One proton and two neutrons in the 0f7/2 shell with an attraction in J = 1 pairs alone: bounds on the lowest I = 7/2, T = 1/2 level

One proton and two neutrons occupy one j = 7/2 orbit, a finite basis of 16 states. In MeV,
H = −n₁,
where n_J counts the pairs of angular momentum J = 0, …, 7 (isospin 1 for even J, 0 for odd). The lowest level thus has as many J = 1 pairs as its quantum numbers permit. Bound E, the lowest of the three levels with total spin I = 7/2 and isospin T = 1/2.

After allowing for any numerical error, bounds are rounded outwards (lower ones down, upper ones up). Gaps and percentages come from the printed numbers.

⟨H⟩ depends only on the mean n_J ≥ 0, so minimizing it under any conditions that every state obeys bounds E from below. There are 3·2/2 = 3 pairs, so E ≥ 3·(−1) = −3. Written as a sum over pairs, T² fixes Y = n₀ + n₂ + n₄ + n₆ at T(T + 1)/2 + 3·3·1/8 = 3/2. Likewise I² fixes X = 2 n₁ + 6 n₂ + 12 n₃ + 20 n₄ + 30 n₅ + 42 n₆ + 56 n₇ at I(I + 1) + 3·1·j(j + 1) = 63/4 + 189/4 = 63. These sum rules give −1.50, at n₁ = 3/2, n₄ = 3/22 and n₆ = 15/11.

The square of the rank-k multipole operator (k = 2, …, 7) can't be negative. Recoupled into pairs, it is G_k = 3 + 2 Σ R_k(J) n_J ≥ 0, with R_k(J) = −8(−1)^J{7/2 7/2 J; 7/2 7/2 k} (a 6j symbol). The isovector one (k ≥ 1) is G′_k = 9 + 2 (Σ_(J even) − 3 Σ_(J odd)) R_k(J) n_J ≥ 0. The SO(5) quasi-spin Casimir gives n₀ = [(3 − v)(19 − v)/4 + t(t + 1) − 3/4]/8 at seniority v and reduced isospin t. State counting allows (v, t) = (1, 1/2) and (3, 1/2), with n₀ = 9/8 and 0, so n₀ ≤ 9/8.

Of these 14 inequalities the minimum violates one. Each step imposes the violated one that raises the bound most. Bounds come from the unrounded minima.
1. G₃ = 3 − (462 n₀ + 286 n₁ + 22 n₂ − 186 n₃ − 202 n₄ + 6 n₅ + 238 n₆ − 98 n₇)/231 is −1/7 there. Imposing G₃ ≥ 0 gives E ≥ −1.48, at n₁ ≈ 1.48, n₄ ≈ 0.192, n₆ ≈ 1.31 and n₇ ≈ 0.0225.
Now all 14 hold. The linear program's multipliers give a certificate, in which no term after the first is negative in this sector. Using Σ n_J = 3,
H = −721/488 + (133/183) n₀ + (21/61) n₂ + (33/61) n₃ + (26/61) n₅ + (77/488) G₃ + (77/183) (Y − 3/2) + (5/366) (X − 63) ≥ −721/488.
Leaving out one group at a time, the linear program falls to −1.50 without the odd-rank G_k, and can spare seniority, the G′_k or the even-rank G_k.

Trial states in this sector bound E from above. The one of seniority 1, with n_J ≈ 1.13, 0.13, 0.07, 0.29, 0.13, 0.46, 0.18, 0.63, gives E ≤ −0.12. One of greatest G₂, with n_J ≈ 0.75, 0.42, 0.71, 0.08, 0.04, 0.01, 0.0007, 1.00, gives E ≤ −0.41. The best I = 7/2, T = 1/2 vector in 16 determinants (8 ms), with n_J ≈ 0.22, 0.65, 0.71, 0.19, 0.26, 0.002, 0.31, 0.66, gives E ≤ −0.64. The best vector's excess of 0.84 MeV over −1.48 comes from the certificate's terms (multiplier times value in the unrounded state), led by (77/488)·2.03 for G₃ (38%), (21/61)·0.710 for n₂ (29%), (133/183)·0.217 for n₀ (19%) and (33/61)·0.194 for n₃ (12%). The other 2% is rounding and smaller terms.

For O of the form a†a†a† (T1) or a†a†a (T2), the three-body terms of O†O + OO† ≥ 0 cancel, which leaves 37 matrix conditions on the n_J, of size ≤ 8. Step 1 violates ten, above all T2 at rank 1/2 and isospin 1/2. That one implies −44 n₀ − 60 n₁ + 44 n₂ + 212 n₃ + 154 n₄ + 17 n₅ − 23 n₆ + 86 n₇ ≥ 0, where step 1 has −87, and this cut alone gives −1.33. With all 37, a minimum (uncertified) has n_J ≈ 0.00, 1.23, 0.00, 0.00, 0.58, 0.19, 0.92, 0.08.
conditions | E ≥ | gap | time
sum rules | −1.50 | 169% | <1 ms
linear program | −1.48 | 165% | 1 ms
+ T1 | −1.48 | 165% | 20 ms
+ T2 | −1.23 | 116% | 40 ms
Gaps to the upper bound are shares of the 0.51 MeV of binding below −0.13, the mean energy of all T = 1/2 states. So −1.23 ≤ E ≤ −0.64 MeV, with the lower bound from the T2 row, whose own certificate isn't printed.

Nearby spins have these numbers of levels, two lower bounds and upper bound.
I | levels | linear program | + T1, T2 | E ≤
1/2 | 1 | −1.50 | −1.39 | 0.01
3/2 | 1 | −1.50 | −1.36 | 0.01
5/2 | 2 | −1.50 | −1.31 | −1.10
7/2 | 3 | −1.48 | −1.23 | −0.64
9/2 | 2 | −1.36 | −1.13 | −0.91
11/2 | 2 | −1.19 | −1.00 | 0.01
13/2 | 2 | −0.95 | −0.84 | 0.01
15/2 | 1 | −0.67 | −0.65 | 0.01
The lowest T = 1/2 level lies at or below −1.10. Run on all 10 possible spins, listed or not, the linear program leaves I ≤ 11/2 for it, the least bound among the rest being −0.95 at I = 13/2. Adding T1 and T2 leaves I ≤ 9/2, the least bound among the rest being −1.00 at I = 11/2.